How low can the lattice energy of rigid-ion AgZnF₃ be, over all crystal structures?

Ions are modelled as classical hard spheres with central point charges: Ag⁺ of radius 1.15 Å, Zn²⁺ of radius 0.6 Å and F⁻ of radius 1.35 Å. Two ions that don't overlap have the energy Z_i Z_j/r, with r in Å, so the unit is e²/(4πε₀ Å), about 14.4 eV. The radii only define a model, which needn't reproduce a real compound. Bound E₀, the infimum of the Ewald energy per formula unit over all periodic arrangements with the composition AgZnF₃, at any density and with any cell.

Bounds are rounded outwards (lower ones down, upper ones up), and the separate crystals' energies up. Gaps come from the printed bounds, as does the final percentage saved, which is rounded up.

Onsager spreads each charge over its ion's surface. By Newton's theorem no pair energy changes, and the total with the self-energies Z²/(2R) is a nonnegative field energy. So E₀ ≥ −(1/1.15 + 4/0.6 + 3/1.35)/2 ≈ −(0.8696 + 6.6667 + 2.2222)/2 ≥ −4.88. Shells of like sign may overlap, since that only lowers their repulsion. So the cations' shells can grow by δ if the anions' shrink by δ. The best δ solves 1/(1.15 + δ)² + 4/(0.6 + δ)² = 3/(1.35 − δ)², and δ = 0.47 gives E₀ ≥ −(1/1.62 + 4/1.07 + 3/0.88)/2 ≈ −(0.6173 + 3.7383 + 3.4091)/2 ≥ −3.883.

The contact distances are Ag–Ag 2.3, Ag–Zn 1.75, Ag–F 2.5, Zn–Zn 1.2, Zn–F 1.95, F–F 2.7, and the radius ratios are 0.85 and 0.44. Each structure type (or its antitype) below has its free parameters tuned within a range and is shrunk until ions touch. Only the nearest shells are listed.
type | F around Ag | F around Zn | touching, to 0.5% | volume (Å³) | E, at most
tilted perovskite (c/a = 2.33) | 3 at 2.50, 6 at 2.70 | 6 at 1.95, 6 at 4.09 | Ag–F, Zn–F, F–F | 57.5 | −3.189
cubic perovskite | 12 at 2.76, 24 at 4.78 | 6 at 1.95, 24 at 4.36 | Zn–F | 59.3 | −3.173
ilmenite (c/a = 3.5) | 6 at 2.50–2.51, 3 at 3.44 | 3 at 1.96, 3 at 2.03 | Ag–F, Zn–F, F–F | 66.5 | −3.070
BaNiO₃ (c/a = 0.83) | 6 at 2.81, 6 at 2.89 | 6 at 1.95, 6 at 3.85 | Zn–F, F–F | 64.3 | −2.974
The first is R-3c (hexagonal axes) with a = 5.548 and c/a = 2.333, Ag at (0, 0, 1/4), Zn at (0, 0, 0), F at (0.451, 0, 1/4). Separate crystals, AgF (CsCl type, −0.705) + ZnF₂ (rutile type, −2.444), give −3.149.
The tilted perovskite type lies 0.694 above the better smearing bound. No shells overlap in it, so all of that is field energy.

More generally, replace each pair energy by a smooth h_ij(r) that is no larger beyond contact. If the matrix of Fourier transforms ĥ_ij(k) is positive semidefinite, the sum of h over all pairs and self-pairs is a sum of squares over k, so E₀ ≥ −[h_AgAg(0) + h_ZnZn(0) + 3h_FF(0)]/2. A semidefinite program takes h_ij as a Gaussian-smoothed pair energy plus a polynomial in r² times a Gaussian, and interval arithmetic verifies it. Its dual is the relaxed optimum, a set of neighbour shells (uncertified, and counted only above 0.02 neighbours) that no crystal need have. Gaps are relative to the best lattice energy found.
method | F touching Ag | F touching Zn | h_AgAg(0), h_ZnZn(0), h_FF(0) | lower bound | gap | seconds (per Gaussian width)
ionic radii | – | – | 0.870, 6.667, 0.741 | −4.88 | 53% | –
shifted radii | – | – | 0.6173, 3.7383, 1.1364 | −3.883 | 22% | –
degree 3 | 4.03 | 9.71 | 0.531, 2.931, 1.144 | −3.447 | 8.1% | 0.4
degree 7 | 3.54 | 8.74 | 0.502, 2.795, 1.137 | −3.354 | 5.2% | 0.7
degree 15 | 3.77 | 8.51 | 0.505, 2.813, 1.122 | −3.342 | 4.8% | 1.1
degree 23 | 3.77 | 8.5 | 0.505, 2.813, 1.122 | −3.342 | 4.8% | 2.2
So −3.342 ≤ E₀ ≤ −3.189.

nearest shells | relaxed optimum | tilted perovskite type
Ag around Ag | 3.77 at 6.37, 5.38 at 7.30 | 6 at 3.86, 6 at 5.37
Zn around Ag | 4.9 at 3.66, 7.78 at 5.77 | 2 at 3.24, 6 at 3.38
F around Ag | 3.77 at 2.50, 5.54 at 4.06 | 3 at 2.50, 6 at 2.70
Zn around Zn | 11.3 at 3.12, 0.75 at 3.83 | 6 at 3.86, 6 at 5.37
F around Zn | 8.5 at 1.95, 15.5 at 3.46 | 6 at 1.95, 6 at 4.09
F around F | 12 at 2.70, 10.8 at 4.06 | 4 at 2.70, 4 at 2.81
Without the hard cores between like charges, the bound falls to −3.472, and the optimum has F–F pairs at 2.32.

So forming AgZnF₃ from the separate crystals above can save at most 6.2% of their lattice energy.